Building the Kantorovich potential of three electrons on 11 sites of a simple cubic lattice

A finite lattice model has three electrons, at most one per site. The sites are A (3,1,0), B (3,2,0), C (0,0,1), D (1,0,1), E (1,1,1), F (2,1,1), G (3,1,1), H (3,2,1), J (3,3,1), K (4,3,1), L (5,3,1). The Coulomb pair energy 60/r is rounded to w = 60, 42, 35, 30, 27, 24, 21, 20, 19, 18, 17, 16, 14, 13, 12, 10 at squared distances r² = 1, 2, 3, 4, 5, 6, 8, 9, 10, 11, 13, 14, 18, 20, 25, 34. The mean occupations are ρ = A 0.2, B 0.2, C 0.4, D 0.4, E 0.4, F 0.2, G 0.2, H 0.2, J 0.2, K 0.4, L 0.2. A plan is a mixture of configurations (lists of occupied sites) with these means, and V is the least mean repulsion of any plan. No quantum state with these occupations has less.

The pair energies are
   B  C  D  E  F  G  H  J  K  L
A 60 18 24 27 42 60 42 27 24 20
B    16 20 24 35 42 60 42 35 24
C       60 42 27 19 17 14 12 10
D          60 42 27 21 17 14 12
E             60 30 27 21 17 13
F                60 42 27 21 17
G                   60 30 27 21
H                      60 42 27
J                         60 30
K                            60

Given any potential u on the sites, call a configuration's repulsion minus its sum of u its net energy. If c is the lowest of the 165 net energies, averaging gives V ≥ c + Σ u_i ρ_i. Start from the potential of ρ less the one unit of charge nearest the site (its own first), rounded: u = A 47, B 50, C 37, D 50, E 52, F 60, G 51, H 57, J 44, K 39, L 30. The lowest is DHL, with c = 60 − 50 − 57 − 30 = −77, so V ≥ −77 + 139 = 62.

If every lowest configuration has at most k electrons in a set S, but ρ(S) > k, raising u on S by δ gains δ(ρ(S) − k), until a fuller configuration ties. Each step scans many sets for an S with a large gain. It lists the configurations that are lowest, then one that ties with them soonest and its present net energy.
1. S = CDE has ρ = 1.2 but gets 1 from DHL. CEH has 2 there, at 86 − 37 − 52 − 57 = −60, so δ = 17. Now u = (47, 50, 54, 67, 69, 60, 51, 57, 44, 39, 30), c = −94, V ≥ 65.4.
2. S = ABEGJKL has ρ = 1.8 but gets 1 from CEH, DHL. ADK has 2 there, at 62 − 47 − 67 − 39 = −91, so δ = 3. Now u = (50, 53, 54, 67, 72, 60, 54, 57, 47, 42, 33), c = −97, V ≥ 67.8.
3. S = FGJ has ρ = 0.6 but gets none from ADK, BCE, BDL, BEL, CEH, CEK, DHL. ADJ has 1 there, at 68 − 50 − 67 − 47 = −96, so δ = 1. Now u = (50, 53, 54, 67, 72, 61, 55, 57, 48, 42, 33), c = −97, V ≥ 68.4.
4. S = G has ρ = 0.2 but gets none from ADJ, ADK, BCE, BDL, BEL, CEH, CEJ, CEK, CFK, DHL. DGJ has 1 there, at 74 − 67 − 55 − 48 = −96, so δ = 1. Now u = (50, 53, 54, 67, 72, 61, 56, 57, 48, 42, 33), c = −97, V ≥ 68.6.

The lowest configurations can now be mixed into ρ, and such a plan attains the bound:
probability | configuration | repulsion | sum of u
0.2 | ADJ | 24 + 27 + 17 = 68 | 165
0.2 | BEL | 24 + 24 + 13 = 61 | 158
0.2 | CEH | 42 + 17 + 27 = 86 | 183
0.2 | CFK | 27 + 12 + 21 = 60 | 157
0.2 | DGK | 27 + 14 + 27 = 68 | 165
Hence V = 0.2·68 + 0.2·61 + 0.2·86 + 0.2·60 + 0.2·68 = 68.6, which is 57.72 below the mean field, Σ_{i<j} w_ij ρ_i ρ_j = 126.32. Relative to that 57.72, the gap was 11% initially, 5.5% after step 1, 1.4% after step 2 and 0.35% after step 3.